Moment hierarchy for the mixed-spin (1, 1/2) Heisenberg model on a modulated body-centred cubic lattice, J = (1, −1, 0.4, 0.3)

Spins 1 (A and C sites) and 1/2 (B sites) sit on an infinite body-centred cubic lattice with a periodic pattern of couplings. Its 3D cell has four sites (A, B1, B2, C), and B1(1,0,0) is B1 shifted by (1,0,0) cells. Each cell's 16 bonds form four symmetry classes:
class 1, J₁ = 1: A–B1, A–B1(1,0,0), A–B2, A–B2(−1,0,0) (making one-dimensional strands)
class 2, J₂ = −1: B1–C, B1–C(−1,0,0), B2–C, B2–C(1,0,0) (making one-dimensional strands)
class 3, J₃ = 0.4: B1–C(0,0,−1), B1–C(−1,0,−1), B2–C(0,−1,0), B2–C(1,−1,0) (making one-dimensional strands)
class 4, J₄ = 0.3: A–B1(0,−1,0), A–B1(1,−1,0), A–B2(0,0,−1), A–B2(−1,0,−1) (making one-dimensional strands)
H = Σ J Sᵢ·Sⱼ counts each bond once, with ħ = 1. Bound the ground-state energy per site, e.

Bounds and proved ranges are rounded outwards (lower ends down, upper ends up). Gaps and percentages come from the printed numbers.

Let c₁, c₂, c₃, c₄ be the means of ⟨S·S⟩ over each class. Then e = c₁ − c₂ + 0.4 c₃ + 0.3 c₄. Adding angular momenta shows −c₂ ≥ −1/2 on a bond, 2c₁ + c₃ ≥ −2 on a three-arm star (B1, A, A(−1,0,0), C(0,0,−1)), 2c₁ + 2c₄ ≥ −5/2 on a four-arm star (B1, A, A(−1,0,0), A(0,1,0), A(−1,1,0)) and 2c₁ + 2c₃ ≥ −5/2 on a four-arm star (B1, A, A(−1,0,0), C(0,0,−1), C(−1,0,−1)). Multiplying by 1, 0.3, 0.15 and 0.05 and summing gives e ≥ −1.6000.

Any state bounds e from above. These repeat a unit along the given cell vectors, perhaps with commuting or disjoint gates on top, so that interval arithmetic can evaluate them on the infinite lattice.
optimized unit | repeated by | e ≤
eight unentangled spins | (1,0,0) (0,1,1) (0,1,−1) | −1.0692
eight spins with 32 commuting gates exp(−iθSᶻSᶻ), one a bond, in local axes | (1,0,0) (0,1,1) (0,1,−1) | −1.1669
two 12-site clusters | (2,−1,−1) (1,1,1) (0,1,−1) | −1.1620
two 12-site clusters joined by two 4-site and four 3-site gates | (2,−1,−1) (1,1,1) (0,1,−1) | −1.1848

The matrix ⟨P†Q⟩ over any list of operators is positive semidefinite in every state. A ground state averaged over symmetries keeps its energy, so entries can be equated under translations and 4 point operations, and many vanish or coincide by spin symmetries and time reversal. Optimizing over the remaining entries, or moments, is a semidefinite program, whose dual certificate is verified in interval arithmetic. Lists are centred on A, B1 and C, with 1 included, and reach is the sum of an operator's sites' distances from the centre, in bonds. For example, with A, B1, B1(0,−1,0) as sites 0 to 2, the matrix's real part, summed over components, includes
P \ Q | S₀ | S₁ | S₂ | iS₀×S₁ | iS₀×S₂
S₀ | 2 | c₁ | c₄ | −c₁ | −c₄
S₁ | c₁ | 3/4 | ⟨S₁·S₂⟩ | c₁ | 0
S₂ | c₄ | ⟨S₁·S₂⟩ | 3/4 | 0 | c₄
iS₀×S₁ | −c₁ | c₁ | 0 | 1 − (1/2)c₁ | 2⟨S₁·S₂⟩ − Re⟨(S₀·S₁)(S₀·S₂)⟩
iS₀×S₂ | −c₄ | 0 | c₄ | 2⟨S₁·S₂⟩ − Re⟨(S₀·S₁)(S₀·S₂)⟩ | 1 − (1/2)c₄

rung | operators added (how many at each centre) | moments | e ≥ | relative gap to −1.1848 | uncertified c₁, c₂, c₃, c₄ | seconds
1 | Sᵢ to reach 1 (9+9+9) | 27 | −2.6192 | 121% | −1.17, 1.17, −0.82, 0.16 | <0.1
2 | Sᵢ·Sⱼ on bonds to reach 1 (8+8+8) | 47 | −1.4329 | 21% | −0.80, 0.45, −0.33, −0.17 | <0.1
3 | Sᵢ×Sⱼ on bonds to reach 1 (8+8+8) | 47 | −1.3602 | 15% | −0.72, 0.46, −0.37, −0.13 | <0.1
4 | rank-2 SᵢSⱼ on bonds to reach 1 (8+8+8) | 47 | −1.3602 | 15% | −0.72, 0.46, −0.37, −0.13 | <0.1
5 | three-spin products to reach 2 (112+112+112) | 795 | −1.2976 | 9.5% | −0.70, 0.48, −0.30, −0.001 | 1
6 | Sᵢ to reach 2 (35+35+35); products of spins two steps apart to reach 2 (162+162+162) | 2771 | −1.2510 | 5.6% | −0.65, 0.45, −0.40, 0.03 | 11
Rank 2 is the symmetric traceless part of the tensor product, and pairs two steps apart get all three products. Three-spin products live on connected triples, as Sᵢ(Sⱼ·Sₖ) and Sᵢ·(Sⱼ×Sₖ). The levels of a two-arm star require 2c₁ ≥ −1.5, but rungs 1 and 2 have −2.34 and −1.60. Rung 3 has −1.44.

Starting from rung 5's −1.2976, each group of operators is either dropped or extended by one shell, and the extensions' gains were used to choose rung 6:
operators | e ≥ if dropped | next reach (how many) | moments | e ≥ if extended
Sᵢ | −1.3067 | 2 (35+35+35) | 2567 | −1.2820
Sᵢ·Sⱼ on bonds | −1.2977 | 3 (64+64+64) | 1716 | −1.2968
Sᵢ×Sⱼ on bonds | −1.3230 | 3 (64+64+64) | 2144 | −1.2742
rank-2 SᵢSⱼ on bonds | −1.2976 | 3 (64+64+64) | 2572 | −1.2976
products of spins two steps apart | absent | 2 (162+162+162) | 2771 | −1.2633
three-spin products | −1.3602 | not run | – | –
Dropping three-spin products costs most, 0.0626 or 55% of that rung's gap. Of the extensions that were run, that of products of spins two steps apart gains most, 0.0343 or 30% of that rung's gap. Adding Sᵢ·Sⱼ on bonds gained 1.1863 at first, but only 0.0001 of that is lost by dropping them now.

Rung 6 raises the −1.6000 worked out above to −1.2510, with a separate certificate that isn't printed. So −1.2510 ≤ e ≤ −1.1848, which is 0.1156 to 0.1818 below the unentangled state's −1.0692. Minimizing and maximizing a mean under rung 5 and e ≤ −1.1848 bounds it too.
symmetry-averaged mean | rung 6, uncertified | best trial state | proved range
c₁ | −0.651 | −0.641 | −0.751 to −0.439
c₂ | 0.450 | 0.462 | ≥ 0.272
c₃ | −0.400 | −0.373 | not run
c₄ | 0.034 | 0.224 | ≥ −0.542
S·S on A–C (2 steps) | −1.054 | not run | −1.775 to −0.149
S·S on A–A(1,0,0) (2 steps) | 0.966 | not run | ≥ −0.034
S·S on A–B1(−1,0,0) (3 steps) | −0.529 | not run | not run
S·S on A–B1(0,0,1) (3 steps) | 0.138 | not run | not run
S·S on A–A(2,0,0) (4 steps) | 0.983 | not run | not run

At other values of J₂, rung 5 and a state with commuting gates, its repeating unit and angles chosen afresh for each row, give these bounds, beside the rung's uncertified means:
J₂ | e ≥ | e ≤ | relative gap | c₁ | c₂ | c₃ | c₄ | S·S on A–C
−1.75 | −1.6611 | −1.5133 | 9.8% | −0.70 | 0.49 | −0.30 | 0.05 | −1.35
−1.5 | −1.5389 | −1.3959 | 10% | −0.70 | 0.49 | −0.30 | 0.03 | −1.35
−1.25 | −1.4176 | −1.2802 | 11% | −0.70 | 0.48 | −0.30 | 0.02 | −1.34
−0.75 | −1.1798 | −1.0576 | 12% | −0.70 | 0.46 | −0.31 | −0.03 | −1.32
−0.5 | −1.0679 | −0.9574 | 12% | −0.70 | 0.42 | −0.32 | −0.10 | −1.22
0 | −1.0375 | −0.9689 | 7.1% | −0.69 | −0.39 | −0.50 | −0.47 | 0.94